Free energy of a mixed-spin Heisenberg cluster of seven sites

Quantum spins a, b, d, e, f, g of size 1/2 and c of size 1 have H = ΣJ S·S′ = a·d + a·e + b·d + b·e + c·d + c·e + c·f + c·g. With ħ and Boltzmann's constant 1, bound F = −T ln Z at T = 1.

Bounds are rounded outwards (lower ones down, upper ones up), and the gaps between them come from the printed numbers.

There are 2⁶ × 3 = 192 states. With X = S(S + 1) = 3/4 and 2, the means mₙ of Hⁿ over them are m₁ = 0, m₂ = ΣJ²XX′/3 = (4×(3/4)² + 4×(3/4)×2)/3 = 11/4 and, with no triangles, m₃ = −ΣJ³XX′/6 = −(4×(3/4)² + 4×(3/4)×2)/6 = −11/8. Exact integer traces give the next ones as 20, −235/8, 893/4, −4501/8.

Adding angular momenta, d·(a + b + c) ≥ −3/2, e·(a + b + c) ≥ −3/2 and c·(f + g) ≥ −2, so H ≥ −5. Parallel spins give the ceiling 3.

Z/192 is the mean over the spectrum of φ(x) = exp(−x), whose derivatives alternate in sign. A Gauss, Radau or Lobatto rule replaces the spectrum by a few weighted nodes with the same first K moments. It fixes none, one or both of those two ends as nodes, and the others are the roots of an orthogonal polynomial. By Hermite's remainder it overestimates Z if it has a node at −5, and otherwise underestimates it.
K = 2: Radau gives (11/111) φ(−5) + (100/111) φ(11/20) ≈ 14.71 + 0.52, so F ≥ −7.981.
   Radau gives (36/47) φ(−11/12) + (11/47) φ(3) ≈ 1.916 + 0.012, so F ≤ −5.913.
K = 3: Lobatto gives (341/7312) φ(−5) + 0.78727 φ(−33/98) + (869/5232) φ(3) ≈ 6.921 + 1.102 + 0.008, so F ≥ −7.341.
   Gauss, from the roots of 4x² + 2x − 11, gives 0.4255 φ((−1 − 3√5)/4) + 0.5745 φ((−1 + 3√5)/4) ≈ 2.923 + 0.138, so F ≤ −6.376.
K = 4: Radau, from the roots of 3476x² − 2022x − 7491, gives 0.0231012 φ(−5) + 0.54479 φ(−1.2057) + 0.4321 φ(1.787) ≈ 3.429 + 1.819 + 0.072, so F ≥ −6.929.
   Radau, from the roots of 1364x² + 2938x − 1683, gives 0.23907 φ(−2.624) + 0.65437 φ(0.4702) + 0.10656 φ(3) ≈ 3.297 + 0.409 + 0.005, so F ≤ −6.568.
K = 5: Lobatto, from the roots of 933x² + 956x − 1506, gives 0.01345 φ(−5) + 0.3508 φ(−1.882) + 0.5506 φ(0.8576) + 0.08511 φ(3) ≈ 1.996 + 2.304 + 0.234 + 0.004, so F ≥ −6.770.
   Gauss, from the roots of x³ + 1.3271x² − 6.6092x − 2.2746, gives 0.1331 φ(−3.180) + 0.5850 φ(−0.3279) + 0.2819 φ(2.181) ≈ 3.201 + 0.812 + 0.032, so F ≤ −6.654.
K = 6: Radau, from the roots of x³ − 0.1929x² − 5.725x + 1.001, gives 0.0090255 φ(−5) + 0.23055 φ(−2.3843) + 0.55306 φ(0.1748) + 0.20736 φ(2.402) ≈ 1.340 + 2.502 + 0.464 + 0.019, so F ≥ −6.722.
   Radau, from the roots of x³ + 3.489x² − 1.952x − 4.942, gives 0.07182 φ(−3.653) + 0.4359 φ(−1.084) + 0.4234 φ(1.248) + 0.06886 φ(3) ≈ 2.772 + 1.289 + 0.122 + 0.003, so F ≤ −6.689.

Twenty traces took 0.02 s. Gaps are relative to −T ln 192 − F, which is 1.44 at the last row's midpoint, and K = 11 is skipped.
K | F ≥ | F ≤ | gap
6 | −6.722 | −6.689 | 2.3%
7 | −6.7053 | −6.6976 | 0.53%
8 | −6.7022 | −6.7004 | 0.13%
9 | −6.70127 | −6.70094 | 0.023%
10 | −6.701110 | −6.701053 | 0.0040%
12 | −6.7010680 | −6.7010669 | 7.6×10⁻⁵%
For the lower bound at K = 6, the bond-by-bond floor −7 gives −6.777, and the floor −4.65 from a certified diagonalization gives −6.715.

The susceptibility has χT = tr M²e^(−H/T)/Z, with M = ΣSᶻ. The same rules bound that trace, on the spectrum weighted by M², and it is divided by the opposite bound on Z. The mean of M² over all states is ΣX/3 = 13/6, that of M²H is (2/9)ΣJXX′ = 11/6, and higher powers of H give 167/24, 499/48, 91/2, 3323/48. With K = 12:
T | F ≥ | F ≤ | χT ≥ | χT ≤
4 | −21.387 | −21.386 | 1.743 | 1.744
2 | −11.242 | −11.241 | 1.398 | 1.399
1 | −6.702 | −6.701 | 0.927 | 0.928
1/2 | −5.122 | −5.121 | 0.481 | 0.483
1/4 | −4.76 | −4.72 | 0.17 | 0.25